Three protons in the 0h11/2 shell with a hexadecapole force: bounds on the ground state

Three protons occupy one j = 11/2 orbit, a finite basis of 12 states. In MeV,
H = −n₀ − 0.27 n₂ + 0.43 n₄ + 0.09 n₆ − 0.4 n₈ + 0.48 n₁₀,
where n_J counts the pairs of angular momentum J = 0, 2, …, 10. The pair energies are those of a pure hexadecapole–hexadecapole attraction, rounded. Bound E, the lowest of the 15 levels with any total spin I.

Bounds are rounded outwards (lower ones down, upper ones up), and the certificate's collected terms down. Gaps and percentages come from the printed numbers.

⟨H⟩ depends only on the mean n_J ≥ 0, so minimizing it under any conditions that every state obeys bounds E from below. There are 3·2/2 = 3 pairs, so E ≥ 3·(−1) = −3. That minimum has n₀ = 3.

The square of the rank-k multipole operator (k = 1, …, 11) can't be negative. Recoupled into pairs, it is G_k = 3 + 2 Σ R_k(J) n_J ≥ 0, with R_k(J) = −12{11/2 11/2 J; 11/2 11/2 k} (a 6j symbol). With v particles unpaired (the seniority), the quasi-spin Casimir gives n₀ = (3 − v)(11 − v)/24. The levels divide into 1 with v = 1 and 14 with v = 3, so n₀ ≤ 5/6.

Of these 12 inequalities the minimum violates seven. Each step imposes the violated one that raises the bound most. Only the closest runners-up are named, and bounds come from the unrounded minima.
1. Imposing n₀ ≤ 5/6 gives E ≥ −1.70, at n₀ = 5/6 and n₈ = 13/6. In its place, G₃ (which was −3.0) would give −2.06, G₁₁ (which was −3.0) would give −2.10 and G₁ (which was −3.0) would give −2.11.
2. G₇ = 3 − (461890 n₀ − 204782 n₂ + 127585 n₄ − 114855 n₆ + 182055 n₈ + 27775 n₁₀)/230945 is −0.375 there. Imposing G₇ ≥ 0 gives E ≥ −1.68, at n₀ = 5/6, n₂ ≈ 0.224 and n₈ ≈ 1.94.
Now all 12 hold. For a certificate, subtract the conditions with rounded multipliers, collect terms, and give all 3 pairs the lowest coefficient:
H ≥ H − 0.506 (5/6 − n₀) − 0.0776 G₇
≥ −0.655 − 0.339 n₀ − 0.339 n₂ + 0.472 n₄ + 0.051 n₆ − 0.339 n₈ + 0.489 n₁₀
≥ −0.655 − 3·0.339 ≥ −1.68.
Leaving out one group at a time, the linear program falls to −1.82 without seniority and to −1.70 without the odd-rank G_k, and can spare the even-rank G_k.

Trial states in this sector bound E from above. The one of seniority 1, with n_J ≈ 0.83, 0.17, 0.30, 0.43, 0.57, 0.70, gives E ≤ −0.60. The best vector in 15 determinants (6 ms), with n_J ≈ 0.60, 0.34, 0.02, 0.42, 1.44, 0.17, gives E ≤ −1.13. The best vector's excess of 0.55 MeV over −1.68 comes from the certificate's terms (multiplier times value in the unrounded state), led by 0.39·0.423 for n₆ (30%), 0.828·0.175 for n₁₀ (26%), 0.506·0.235 for (5/6 − n₀) (22%), 0.0776·1.15 for G₇ (16%) and 0.811·0.0231 for n₄ (3%). The other 3% is rounding.

For O of the form a†a†a† (T1) or a†a†a (T2), the three-body terms of O†O + OO† ≥ 0 cancel, which leaves 28 matrix conditions on the n_J, of size ≤ 6. Step 2 violates seven, above all T2 at rank 7/2. That one implies −83 n₀ + 290 n₂ + 35 n₄ + 173 n₆ − 32 n₈ + 55 n₁₀ ≥ 0, where step 2 has −66, and this cut alone gives −1.65. With all 28, a minimum (uncertified) has n_J ≈ 0.83, 0.45, 0.00, 0.07, 1.65, 0.00.
conditions | E ≥ | gap | time
sum rules | −3.00 | 134% | <1 ms
linear program | −1.68 | 39% | <1 ms
+ T1 | −1.68 | 39% | 20 ms
+ T2 | −1.61 | 34% | 40 ms
Gaps to the upper bound are shares of the 1.40 MeV of binding below 0.27, the mean energy of all states. So −1.61 ≤ E ≤ −1.13 MeV, with the lower bound from the T2 row, whose own certificate isn't printed.

Adding ⟨H⟩ ≤ −1.13 and extremizing each n_J encloses its mean in the true lowest state.
J | linear program | + T1, T2
0 | 0.00 to 0.84 | 0.00 to 0.84
2 | 0.00 to 1.44 | 0.00 to 1.33
4 | 0.00 to 0.67 | 0.00 to 0.57
6 | 0.00 to 1.17 | 0.00 to 1.15
8 | 0.66 to 2.98 | 0.70 to 2.64
10 | 0.00 to 0.65 | 0.00 to 0.55